Building Bazley's bound for ¹Σ⁺, ³Σ⁺ and ³Π in He₂H³⁺ (line with spacings R and 3R/2, R = 1.25 bohr)

Two electrons move in the continuum around fixed nuclei: He(1), H and He(2) lie on a line in that order, with spacings R and 3R/2, where R = 1.25. In atomic units Ĥ = h₁ + h₂ + 1/r₁₂, with h = −∇²/2 − 2/r_He(1) − 1/r_H − 2/r_He(2). Energies omit the nuclear repulsion, 2/1.25 + 2/1.875 + 4/3.125 ≈ 3.947. The point group is C∞v, of whose rotations about the z axis only multiples of 45° are used to sort the states. In each of the sectors ¹Σ⁺ (totally symmetric), ³Σ⁺ and ³Π (transforming like x), the levels are E₀ ≤ E₁ ≤ …, with each multiplet counted once. Which configurations carry the lower bound on E₀?

Bounds are rounded outwards (lower ones down, upper ones up), and M's diagonal is rounded up with a margin. Gaps and percentages come from the printed numbers.

The states of h below −0.566 are counted by the eigenvalues above 1 of its Birman–Schwinger kernel. Expanding that in 1950 Sturmians, with a bound on the rest, shows that eigenvalue number 32 is at most 0.976, so there are only 31: 11×σ + 6×π + 3×δ + φ. Gaussian orbitals |i⟩ approximate those, and 3×π + 5×σ + δ more, marked °, allow for correlation. Bounds on their residuals prove h ≥ Σ eᵢ|i⟩⟨i| − 0.566(1 − P), where P projects on all 44. These are the main ones used below, with their radius about the centre of charge, their mean inverse distance from each kind of centre (which shows where they sit) and their e:

orbital | √⟨r²⟩ | ⟨1/r_He(1)⟩ | ⟨1/r_H⟩ | ⟨1/r_He(2)⟩ | e
1σ | 1.50 | 1.77 | 1.00 | 0.42 | −3.549
2σ | 1.73 | 0.48 | 0.59 | 1.85 | −3.200
3σ | 1.51 | 0.90 | 1.17 | 0.71 | −2.221
1π | 2.00 | 0.55 | 0.63 | 0.45 | −1.737
4σ | 2.8 | 0.51 | 0.51 | 0.36 | −1.421
2π | 2.5 | 0.47 | 0.46 | 0.51 | −1.343
5σ | 3.3 | 0.36 | 0.37 | 0.52 | −1.250
3π | 3.9 | 0.32 | 0.37 | 0.29 | −0.940
8σ | 4.9 | 0.28 | 0.29 | 0.24 | −0.790
9σ | 5.6 | 0.23 | 0.23 | 0.27 | −0.702
12σ° | 3.1 | 0.69 | 0.89 | 0.52 | −0.363
13σ° | 3.6 | 0.49 | 0.59 | 0.71 | −0.269
9π° | 3.6 | 0.51 | 0.74 | 0.41 | −0.155

Without repulsion a configuration has its bare energy, the sum of its e. A state with an electron outside P is only known to lie above −3.549 − 0.566 = −4.115, a ceiling on every bound from these orbitals. Bazley's projection restores part of the repulsion: by Cauchy–Schwarz, 1/r₁₂ is at least the operator that is (Q r₁₂ Q)⁻¹ on a set Q of configurations and 0 elsewhere, so that replacement lowers every level. A bound is set either by an eigenvalue of the matrix inside Q or by something left outside. Q starts from the lowest configuration. Each later step adds the lowest one outside if that holds the bound down, and otherwise the one that gains most at that step. The first few give a certificate: with their bare energies D on a diagonal and a rounded matrix M ≥ Q r₁₂ Q, completing squares in D + M⁻¹ − x leaves as many negative ones as there are eigenvalues below x. That is done with the exact M⁻¹ and shown rounded, without terms under 0.0005, and rounding M and x can leave it a little below the table's row for the same configurations. The conclusions use each table's last row, and not these short certificates.

¹Σ⁺ has 16·17/2 (σ⊗σ) + 9·10/2 (π⊗π) + 4·5/2 (δ⊗δ) + 1·2/2 (φ⊗φ) = 192 configurations. From above, 256 correlated Gaussians give −6.4124, which leaves 0.6856 to recover from bare (1σ)².

added to Q | its bare energy | bound set by | E₀ ≥ | recovered
(1σ)² | −3.549 − 3.549 = −7.098 | 1σ 2σ | −6.749 | 50.9%
1σ 2σ | −3.549 − 3.200 = −6.749 | Q's matrix | −6.449 | 94.7%
2σ 3σ | −3.200 − 2.221 = −5.421 | Q's matrix | −6.445 | 95.2%
1σ 4σ | −3.549 − 1.421 = −4.970 | Q's matrix | −6.441 | 95.8%
1σ 3σ | −3.549 − 2.221 = −5.770 | Q's matrix | −6.438 | 96.3%
1σ 12σ° | −3.549 − 0.363 = −3.912 | Q's matrix | −6.435 | 96.7%
1σ 8σ | −3.549 − 0.790 = −4.339 | Q's matrix | −6.433 | 97.0%
all 192 |  | Q's matrix | −6.422 | 98.6%

For the first three, with x = −6.446:

rows of M | rows of M⁻¹, to four decimals | diagonal of D + M⁻¹ − x
1.285  −0.472  −0.177 | 0.8450  0.1581  0.0631 | 0.1930
−0.472  2.461  0.156 | 0.1581  0.4379  −0.0204 | 0.1349
−0.177  0.156  1.980 | 0.0631  −0.0204  0.5123 | 1.5373

The quadratic form is about 1.537(v₃ + 0.041v₁ − 0.013v₂)² + 0.190(v₁ + 0.835v₂)² + 0.0021v₂². Outside Q nothing is below (2σ)² at −6.400, so E₀ ≥ −6.446, against the table's −6.445. Ignoring everything outside Q, (1σ)² alone, with its own ⟨r₁₂⟩, would give the false −7.098 + 1/1.284 ≈ −6.319. Using only M's diagonal would give −6.400, which is 0.0124 above the upper bound.

³Σ⁺ has 16·15/2 (σ⊗σ) + 9·8/2 (π⊗π) + 4·3/2 (δ⊗δ) = 162 configurations. From above, 256 correlated Gaussians give −6.3746, which leaves 0.3744 to recover from bare 1σ 2σ.

added to Q | its bare energy | bound set by | E₀ ≥ | recovered
1σ 2σ | −3.549 − 3.200 = −6.749 | Q's matrix | −6.401 | 92.9%
2σ 3σ | −3.200 − 2.221 = −5.421 | Q's matrix | −6.391 | 95.6%
1σ 3σ | −3.549 − 2.221 = −5.770 | Q's matrix | −6.388 | 96.4%
1σ 5σ | −3.549 − 1.250 = −4.799 | Q's matrix | −6.387 | 96.7%
2σ 4σ | −3.200 − 1.421 = −4.621 | Q's matrix | −6.386 | 97.0%
1σ 13σ° | −3.549 − 0.269 = −3.818 | Q's matrix | −6.385 | 97.2%
1σ 9σ | −3.549 − 0.702 = −4.251 | Q's matrix | −6.384 | 97.5%
all 162 |  | Q's matrix | −6.381 | 98.3%

For the first three, with x = −6.389:

rows of M | rows of M⁻¹, to four decimals | diagonal of D + M⁻¹ − x
2.871  −0.521  −0.275 | 0.3676  0.0797  0.0502 | 0.0076
−0.521  2.381  0.034 | 0.0797  0.4374  0.0036 | 1.4054
−0.275  0.034  1.960 | 0.0502  0.0036  0.5172 | 1.1362

The quadratic form is about 1.405(v₂ + 0.057v₁ + 0.003v₃)² + 1.136(v₃ + 0.044v₁)² + 0.0009v₁². Outside Q nothing is below 1σ 4σ at −4.970, so E₀ ≥ −6.389, against the table's −6.388.

³Π has 16·9 (σ⊗π) + 9·4 (π⊗δ) + 4·1 (δ⊗φ) = 184 configurations. From above, 256 correlated Gaussians give −4.8201, which leaves 0.4659 to recover from bare 1σ 1π.

added to Q | its bare energy | bound set by | E₀ ≥ | recovered
1σ 1π | −3.549 − 1.737 = −5.286 | 2σ 1π | −4.937 | 74.9%
2σ 1π | −3.200 − 1.737 = −4.937 | 1σ 2π | −4.892 | 84.6%
1σ 2π | −3.549 − 1.343 = −4.892 | Q's matrix | −4.855 | 92.5%
1σ 3π | −3.549 − 0.940 = −4.489 | Q's matrix | −4.849 | 93.8%
1π 4σ | −1.737 − 1.421 = −3.158 | Q's matrix | −4.845 | 94.7%
2σ 2π | −3.200 − 1.343 = −4.543 | Q's matrix | −4.843 | 95.1%
1σ 9π° | −3.549 − 0.155 = −3.704 | Q's matrix | −4.842 | 95.3%
all 184 |  | Q's matrix | −4.826 | 98.7%

For the first four, with x = −4.852:

rows of M | rows of M⁻¹, to four decimals | diagonal of D + M⁻¹ − x
2.32  −0.07  −0.44  −0.45 | 0.4536  0.0173  0.0667  0.0484 | 0.0196
−0.07  2.62  −0.21  0.01 | 0.0173  0.3846  0.0311  −0.0012 | 0.2996
−0.44  −0.21  2.85  0.27 | 0.0667  0.0311  0.3652  −0.0179 | 0.3252
−0.45  0.01  0.27  3.84 | 0.0484  −0.0012  −0.0179  0.2674 | 0.6304

The quadratic form is about 0.630(v₄ + 0.077v₁ − 0.002v₂ − 0.028v₃)² + 0.325(v₃ + 0.210v₁ + 0.096v₂)² + 0.297(v₂ + 0.037v₁)² + 0.0012v₁². Outside Q nothing is below 2σ 2π at −4.543, so E₀ ≥ −4.852, against the table's −4.849.

Taking out of the full Q every configuration with an orbital of one symmetry lowers the bounds by:

orbitals | ¹Σ⁺ | ³Σ⁺ | ³Π
σ | 0.676 (to bare (1σ)²) | 0.368 (to bare 1σ 2σ) | 0.460 (to bare 1σ 1π)
π | 0.004 | under 0.001 | 0.460 (to bare 1σ 1π)
δ | under 0.001 | under 0.001 | 0.003
φ | under 0.001 | unused | under 0.001

The full bounds took 28 s. In the vector that attains each (uncertified), the slack comes from the projected repulsion and from replacing h by e. Those two parts reach from the unrounded bound up to that vector's own true energy, and so need not add up to the gap to the Gaussians' upper bound. That gap is also given relative to the ionization energy (the ion's ground energy, from a separate trial function, less this level's upper bound: −3.547 + 6.412 = 2.865 for ¹Σ⁺, −3.547 + 6.374 = 2.827 for ³Σ⁺, −3.547 + 4.820 = 1.273 for ³Π).

sector | leading weights | true − projected repulsion | ⟨h₁ + h₂⟩ − bare | gap
¹Σ⁺ | 1σ 2σ 0.609, (1σ)² 0.342, (2σ)² 0.041 | 0.4285 − 0.4228 = 0.0057 | 0.0051 | 0.0096 (0.34%)
³Σ⁺ | 1σ 2σ 0.993, 2σ 3σ 0.0035, 1σ 3σ 0.0020 | 0.3613 − 0.3606 = 0.0007 | 0.0051 | 0.0064 (0.23%)
³Π | 1σ 1π 0.924, 1σ 2π 0.054, 1σ 3π 0.011 | 0.4221 − 0.4191 = 0.0030 | 0.0032 | 0.0059 (0.46%)